A ground-state mean from energy bounds: a compass model in a field on an infinite stub chain

Each site has a spin ½ with Pauli matrices X, Y, Z, and a string is a product of these. H is the sum of h over all shifts of the site numbers by multiples of 3. Its ground-state energy is e₀ for each copy of h. Enclose ⟨O⟩ in any ground state that those shifts leave unchanged, for
  (a) h = −X₁X₂ − Z₁Z₃ − Y₃Y₄ − Z₁ − Z₂ − Z₃
    O = Z₁ + Z₂ + Z₃
  (b) h = −Y₁Y₂ − X₁X₃ − Z₃Z₄ − X₁ − X₂ − X₃ − 2Z₁ − 2Z₂ − 2Z₃
    O = Y₁Y₂
  (c) h = −2X₁X₂ − 3Y₁Y₃ − Z₃Z₄ − Z₁ − Z₂ − 2Z₃
    O = Z₁ + Z₂ + Z₃

Bounds are rounded outwards (lower ones down, upper ones up). Percentages come from the rounded numbers as printed.

(a) For an upper bound, take the state (unnormalized, with Z = 1 on ↑), repeated every three sites:
  7|↑↑↑⟩ + |↑↓↓⟩ − |↓↓↑⟩ on sites 3, 4 and 5, with ⟨Z₃⟩ = ⟨Z₅⟩ = 49/51, ⟨Z₄⟩ = 47/51, ⟨Y₃Y₄⟩ = ⟨X₄X₅⟩ = 14/51
A term's mean is the product of its parts' means in the blocks. This gives ⟨h⟩ = −14/51 − (47/51)·(49/51) − 14/51 − 47/51 − 49/51 − 49/51 ≤ −4.2775.

From here on, consider only states that H's shifts leave unchanged, so that a string and its shifts have the same mean. If K = h + λO has ⟨K⟩ ≥ L in every such state, then in a ground state λ⟨O⟩ is at least L minus the trial energy.

For λ = 1/2, K = −X₁X₂ − Z₁Z₃ − Y₃Y₄ − (1/2)Z₁ − (1/2)Z₂ − (1/2)Z₃. On any set of mutually anticommuting strings P, Σ⟨P⟩² ≤ 1, because the operator Σ⟨P⟩P has the mean Σ⟨P⟩² and squares to that same number. These inequalities can be added with weights. The weighted sets
  1 × {X₁X₂, Z₂}
  1 × {Y₃Y₄, Z₃}
  1 × {Y₃Y₄, X₄X₅, Z₄}
  2 × {Y₃Y₄, X₄X₅, Z₄Z₆}
add up to 4⟨X₁X₂⟩² + 2⟨Z₁Z₃⟩² + 4⟨Y₃Y₄⟩² + ⟨Z₁⟩² + ⟨Z₂⟩² + ⟨Z₃⟩² ≤ 5. By Cauchy–Schwarz, with each squared coupling divided by its coefficient in that sum,
  ⟨K⟩² ≤ 5·(1/4 + 1/2 + 1/4 + (1/4)/1 + (1/4)/1 + (1/4)/1) = 35/4,
so ⟨O⟩ ≥ (−√(35/4) + 4.2775)/(1/2) ≥ 2.638.

For λ = −1, K = −X₁X₂ − Z₁Z₃ − Y₃Y₄ − 2Z₁ − 2Z₂ − 2Z₃. The weighted sets
  2 × {X₁X₂, Z₂}
  2 × {Y₃Y₄, Z₃}
  2 × {Y₃Y₄, X₄X₅, Z₄}
  1 × {Y₃Y₄, X₄X₅, Z₄Z₆}
add up to 5⟨X₁X₂⟩² + ⟨Z₁Z₃⟩² + 5⟨Y₃Y₄⟩² + 2⟨Z₁⟩² + 2⟨Z₂⟩² + 2⟨Z₃⟩² ≤ 7. By Cauchy–Schwarz,
  ⟨K⟩² ≤ 7·(1/5 + 1 + 1/5 + 4/2 + 4/2 + 4/2) = 259/5,
so ⟨O⟩ ≤ (√(259/5) − 4.2775) ≤ 2.920.

Hence 2.638 ≤ ⟨O⟩ ≤ 2.920, which is 4.7% of [−3, 3]. Numerically (uncertified, on a ring of 12 sites) ⟨O⟩ ≈ 2.839.

(b) For an upper bound, take the state, repeated every three sites:
  7|↑↑↑⟩ + |↑↑↓⟩ + 2|↑↓↑⟩ + 2|↓↑↑⟩ + |↓↑↓⟩ on sites 1, 2 and 3, with ⟨X₁⟩ = 30/59, ⟨Z₁⟩ = 49/59, ⟨X₂⟩ = 28/59, ⟨Z₂⟩ = 51/59, ⟨X₃⟩ = ⟨X₁X₃⟩ = 18/59, ⟨Z₃⟩ = 55/59, ⟨Y₁Y₂⟩ = 8/59
This gives ⟨h⟩ = −8/59 − 18/59 − (55/59)·(49/59) − 30/59 − 28/59 − 18/59 − 2·(49/59) − 2·(51/59) − 2·(55/59) ≤ −7.7572.

For λ = 2, K = Y₁Y₂ − X₁X₃ − Z₃Z₄ − X₁ − X₂ − X₃ − 2Z₁ − 2Z₂ − 2Z₃. The weighted sets
  5 × {Y₁Y₂, X₁, Z₁}
  6 × {Y₁Y₂, X₂, Z₂}
  1 × {Y₁Y₂, X₁X₃, Z₁}
  5 × {X₃, Z₃}
  1 × {X₁X₃, Z₃}
  3 × {Z₃Z₄, Y₄Y₅, X₄X₆}
add up to 15⟨Y₁Y₂⟩² + 5⟨X₁X₃⟩² + 3⟨Z₃Z₄⟩² + 5⟨X₁⟩² + 6⟨X₂⟩² + 5⟨X₃⟩² + 6⟨Z₁⟩² + 6⟨Z₂⟩² + 6⟨Z₃⟩² ≤ 21. By Cauchy–Schwarz,
  ⟨K⟩² ≤ 21·(1/15 + 1/5 + 1/3 + 1/5 + 1/6 + 1/5 + 4/6 + 4/6 + 4/6) = 133/2,
so ⟨O⟩ ≥ (−√(133/2) + 7.7572)/2 ≥ −0.199.

For λ = −3, K = −4Y₁Y₂ − X₁X₃ − Z₃Z₄ − X₁ − X₂ − X₃ − 2Z₁ − 2Z₂ − 2Z₃. The weighted sets
  3 × {Y₁Y₂, X₁, Z₁}
  4 × {Y₁Y₂, X₂, Z₂}
  1 × {Y₁Y₂, X₁X₃, Z₁}
  3 × {X₃, Z₃}
  2 × {Z₃Z₄, Y₄Y₅, X₄X₆}
add up to 10⟨Y₁Y₂⟩² + 3⟨X₁X₃⟩² + 2⟨Z₃Z₄⟩² + 3⟨X₁⟩² + 4⟨X₂⟩² + 3⟨X₃⟩² + 4⟨Z₁⟩² + 4⟨Z₂⟩² + 3⟨Z₃⟩² ≤ 13. By Cauchy–Schwarz,
  ⟨K⟩² ≤ 13·(16/10 + 1/3 + 1/2 + 1/3 + 1/4 + 1/3 + 4/4 + 4/4 + 4/3) = 5213/60,
so ⟨O⟩ ≤ (√(5213/60) − 7.7572)/3 ≤ 0.522.

Hence −0.199 ≤ ⟨O⟩ ≤ 0.522, which is 36% of [−1, 1]. Numerically ⟨O⟩ ≈ 0.179.

(c) For an upper bound, take the state, repeated every three sites:
  7|↑↑↑⟩ − 2|↓↑↓⟩ + 2|↓↓↑⟩ on sites 1, 2 and 3, with ⟨Z₁⟩ = 41/57, ⟨Z₂⟩ = ⟨Z₃⟩ = 49/57, ⟨X₁X₂⟩ = ⟨Y₁Y₃⟩ = 28/57
This gives ⟨h⟩ = −2·(28/57) − 3·(28/57) − (49/57)·(41/57) − 41/57 − 49/57 − 2·(49/57) ≤ −6.3727.

For λ = 1, K = −2X₁X₂ − 3Y₁Y₃ − Z₃Z₄ − Z₃. The weighted sets
  1 × {Y₁Y₃, Z₃}
  2 × {Z₃Z₄, X₄X₅, Y₄Y₆}
add up to 2⟨X₁X₂⟩² + 3⟨Y₁Y₃⟩² + 2⟨Z₃Z₄⟩² + ⟨Z₃⟩² ≤ 3. By Cauchy–Schwarz,
  ⟨K⟩² ≤ 3·(4/2 + 9/3 + 1/2 + 1) = 39/2,
so ⟨O⟩ ≥ (−√(39/2) + 6.3727) ≥ 1.956.

For λ = −1, K = −2X₁X₂ − 3Y₁Y₃ − Z₃Z₄ − 2Z₁ − 2Z₂ − 3Z₃. The weighted sets
  2 × {X₁X₂, Z₂}
  2 × {X₁X₂, Y₁Y₃, Z₁}
  3 × {Y₁Y₃, Z₃}
  1 × {Z₃Z₄, X₄X₅, Y₄Y₆}
add up to 5⟨X₁X₂⟩² + 6⟨Y₁Y₃⟩² + ⟨Z₃Z₄⟩² + 2⟨Z₁⟩² + 2⟨Z₂⟩² + 3⟨Z₃⟩² ≤ 8. By Cauchy–Schwarz,
  ⟨K⟩² ≤ 8·(4/5 + 9/6 + 1 + 4/2 + 4/2 + 9/3) = 412/5,
so ⟨O⟩ ≤ (√(412/5) − 6.3727) ≤ 2.705.

Hence 1.956 ≤ ⟨O⟩ ≤ 2.705, which is 12% of [−3, 3]. Numerically ⟨O⟩ ≈ 2.424.